Beyond T2 with three-electron density matrices: stibine (SbH₃) with Sb–H at 2.9 Å, (8e, 7o)

The model geometry is C3v, with these bond lengths in Å: each Sb–H 1.72. Angle: H1–Sb–H2 91°. From there Sb–H1, Sb–H2 and Sb–H3 are set to 2.9 Å, the pieces moving rigidly. H is the Coulomb Hamiltonian of 8 electrons in the 7 natural orbitals of a ¹A′ CASSCF/def2-SVP (core potential on Sb) solution, with 9 inner orbitals (6 a′, 3 a″) kept full. This finite model is defined by its integrals in double precision, and its lower bounds say nothing about the continuum.

Orbitals (Cs labels; main atomic weights):
1 (a′): Sb 5s
2 (a′): σ(Sb–H); Sb 5p 50%, H 1s 50%
3 (a′): σ(Sb–H1); Sb 5p 48%, H1 1s 34%
4 (a″): σ(Sb–H2, Sb–H3); H2/H3 1s 51%, Sb 5p 48%
5 (a′): σ*(Sb–H1); Sb 5p 52%, H1 1s 32%
6 (a″): σ*(Sb–H2, Sb–H3); Sb 5p 52%, H2/H3 1s 48%
7 (a′): σ*(Sb–H); Sb 5p 50%, H 1s 49%

The determinant Φ with occupations |2222000⟩ lies at −240.5900 hartree. E is H's lowest singlet eigenvalue, in millihartree (mEh) from there, and −E will be called the correlation energy. How much of the gap that the two-electron conditions leave do the four three-electron conditions close, and which of them matter?

Energy bounds are rounded outwards (lower ones down, upper ones up). The gaps and percentages that follow come from the printed numbers, except the last sentence's shares, which are rounded to add up to 100%.

⟨H⟩ is linear in the one- and two-electron density matrices (the moments), so its minimum under conditions that every state obeys is a lower bound, here certified in interval arithmetic. The minimizing moments are called the optimum. With annihilators a, occupations n = a†a and their total N, ⟨B†B⟩ ≥ 0 for any linear combination B of monomials aa (D), a†a† (Q) or a†a (G). For aaa (T1) or a†aa (T2), the three-electron terms cancel in ⟨B†B + BB†⟩ ≥ 0. The moments are spin-invariant, and obey the sum rules ⟨X(N − 8)⟩ = ⟨XS_z⟩ = 0 for X = 1 or a†a.

Full CI (260 ¹A′ functions) gives a state Ψ with the leading weights |2222000⟩ 0.495, |2112101⟩ 0.076, |2121011⟩ 0.076, |2220020⟩ 0.056, |2202200⟩ 0.056, |2211110⟩ 0.045. With such a weight, Φ may lie well above the Hartree–Fock determinant, which would make relative gaps look smaller. Ψ proves E ≤ −219.7195 and is numerically exact, so a lower bound's gap to that is its own slack. With two-electron moments alone:
conditions | E ≥ | gap | gap over −E | seconds
DQG | −229.84 | 10.1205 | 4.6% | 0.3
DQG+T1 | −223.40 | 3.6805 | 1.7% | 0.6
DQG+T1+T2 | −220.137 | 0.4175 | 0.19% | 2.7

T1 and T2 each ask only that a sum of two squares be positive. With three-electron moments as further unknowns, each square can be held positive alone: ⟨B†B⟩ ≥ 0 for B of type aaa (D3) and a†a†a† (Q3), which add up to T1, and a†aa (E3) and a†a†a (F3), which add up to T2. The sum rules, now also with X = a†a†aa, tie the 56 electron triples to the 28 pairs. The unknowns grow from 365 to 3,903, and the new conditions are matrices of these sizes, by spatial symmetry.
operators | a′ | a″
D3, Q3, spin 1/2 | 60 | 52
D3, Q3, spin 3/2 | 15 | 20
E3, F3, spin 1/2 | 185 | 158
E3, F3, spin 3/2 | 75 | 72

Each line below adds some of them to DQG+T1+T2. An eigenvalue is the least value of a condition's mean square over B with coefficients of norm 1, and the last column has those below −10⁻⁵ of the conditions left out, at the optimum found. That optimum is uncertified. Its three-electron moments do not enter ⟨H⟩ and need not be unique, so one violated inequality can sometimes be mended at no cost, even where the whole condition cannot.
added | E ≥ | gap over −E | share of the DQG+T1+T2 gap closed | seconds | eigenvalues
D3 and Q3 | −220.111 | 0.18% | 6.2% | 57 | E3 −0.027, F3 −0.027
E3 | −219.8999 | 0.082% | 57% | 67 | D3 −0.00003, Q3 −0.0013, F3 −0.0022
F3 | −219.8631 | 0.065% | 66% | 70 | D3 −0.00048, Q3 −0.00004, E3 −0.0010
E3 and F3 | −219.8114 | 0.042% | 78% | 80 | D3 −0.00004, Q3 −0.00002
all four | −219.8096 | 0.041% | 78% | 75 | –

With D3 and Q3, the optimum violates F3, for example on orbitals 2 [σ(Sb–H)], 3 [σ(Sb–H1)], 4 [σ(Sb–H2, Sb–H3)], 5 [σ*(Sb–H1)] and 7 [σ*(Sb–H)]. Take B₁ = a†₄↑a†₅↑a₃↓, B₂ = a†₄↑a†₇↑a₂↓, B₃ = a†₂↑a†₄↑a₇↓ and B₄ = a†₃↑a†₄↑a₅↓.
rounded mean of | Ψ | optimum
B₁†B₁ = n₃↓(1−n₄↑)(1−n₅↑) = n₃↓ − n₃↓n₄↑ − n₃↓n₅↑ + n₃↓n₄↑n₅↑ | 0.122 | 0.126
B₂†B₂ = n₂↓(1−n₄↑)(1−n₇↑) | 0.098 | 0.103
B₃†B₃ = (1−n₂↑)(1−n₄↑)n₇↓ | 0.031 | 0.029
B₄†B₄ = (1−n₃↑)(1−n₄↑)n₅↓ | 0.031 | 0.029
B₁†B₂ = −(1−n₄↑)a†₃↓a†₇↑a₅↑a₂↓ | 0.034 | 0.026
B₁†B₃ = (1−n₄↑)a†₂↑a†₃↓a₇↓a₅↑ | −0.034 | −0.034
B₁†B₄ = (1−n₄↑)a†₃↑a†₃↓a₅↓a₅↑ | −0.052 | −0.057
B₂†B₃ = (1−n₄↑)a†₂↑a†₂↓a₇↓a₇↑ | −0.045 | −0.051
B₂†B₄ = (1−n₄↑)a†₂↓a†₃↑a₇↑a₅↓ | −0.034 | −0.034
B₃†B₄ = −(1−n₄↑)a†₃↑a†₇↓a₅↓a₂↑ | 0.020 | 0.004
For B = B₁ + B₂ + 2B₃ + 2B₄, the last column gives ⟨B†B⟩ = 0.126 + 0.103 + 4×0.029 + 4×0.029 + 2×0.026 − 4×0.034 − 4×0.057 − 4×0.051 − 4×0.034 + 8×0.004 = −0.159, against 0.036 in Ψ. T2 lets this pass, because the optimum's ⟨BB†⟩ is about 3.4, which makes up for it. Imposing this 4×4 block alone gains next to nothing.

With E3, the optimum violates F3, for example on orbitals 1 [Sb 5s], 2 [σ(Sb–H)], 3 [σ(Sb–H1)] and 4 [σ(Sb–H2, Sb–H3)]. Take B₁ = a†₄↑a†₄↓a₂↓, B₂ = a†₃↑a†₃↓a₂↓ and B₃ = a†₁↑a†₁↓a₂↓.
rounded mean of | Ψ | optimum
B₁†B₁ = n₂↓(1−n₄↑)(1−n₄↓) = n₂↓ − n₂↓n₄↑ − n₂↓n₄↓ + n₂↓n₄↑n₄↓ | 0.08705 | 0.08758
B₂†B₂ = n₂↓(1−n₃↑)(1−n₃↓) | 0.08705 | 0.08758
B₃†B₃ = (1−n₁↑)(1−n₁↓)n₂↓ | 0.00095 | 0.00091
B₁†B₂ = n₂↓a†₃↑a†₃↓a₄↓a₄↑ | 0.01628 | 0.01669
B₁†B₃ = n₂↓a†₁↑a†₁↓a₄↓a₄↑ | 0.00648 | 0.00718
B₂†B₃ = n₂↓a†₁↑a†₁↓a₃↓a₃↑ | 0.00648 | 0.00718
For B = B₁ + B₂ − 13B₃, the last column gives ⟨B†B⟩ = 0.08758 + 0.08758 + 169×0.00091 + 2×0.01669 − 26×0.00718 − 26×0.00718 = −0.01103, against 0.03025 in Ψ. T2 lets this pass, because the optimum's ⟨BB†⟩ is about 34, which makes up for it. Imposing this 3×3 block alone gains next to nothing.

The optima can be compared with Ψ. In this selection, n with no arrow counts both spins, and S is an orbital's spin.
rounded mean of | Ψ | all four | DQG+T1+T2 | DQG
n₁ | 1.997 | 1.997 | 1.996 | 1.990
n₂ | 1.595 | 1.594 | 1.594 | 1.591
n₃, n₄ | 1.594 | 1.594 | 1.594 | 1.587
n₅, n₆ | 0.407 | 0.408 | 0.408 | 0.416
n₇ | 0.406 | 0.407 | 0.406 | 0.412
a†₆↑a†₆↓a₄↓a₄↑ | −0.261 | −0.262 | −0.261 | −0.292
a†₇↑a†₇↓a₂↓a₂↑ | −0.225 | −0.227 | −0.225 | −0.260
a†₅↑a†₅↓a₂↓a₂↑ | −0.072 | −0.072 | −0.072 | −0.070
S₅·S₇ | −0.073 | −0.073 | −0.075 | −0.076
S₂·S₃ | −0.073 | −0.073 | −0.075 | −0.072

So −219.8096 ≤ E ≤ −219.7195. The three-electron conditions divide the gap by about 0.4175/0.0901 = 4.6, for 28 times the run time. What is left is the sum of the certificate's squares in Ψ. In the one found, before rounding, E3 holds 55%, F3 holds 42% and the others 3%.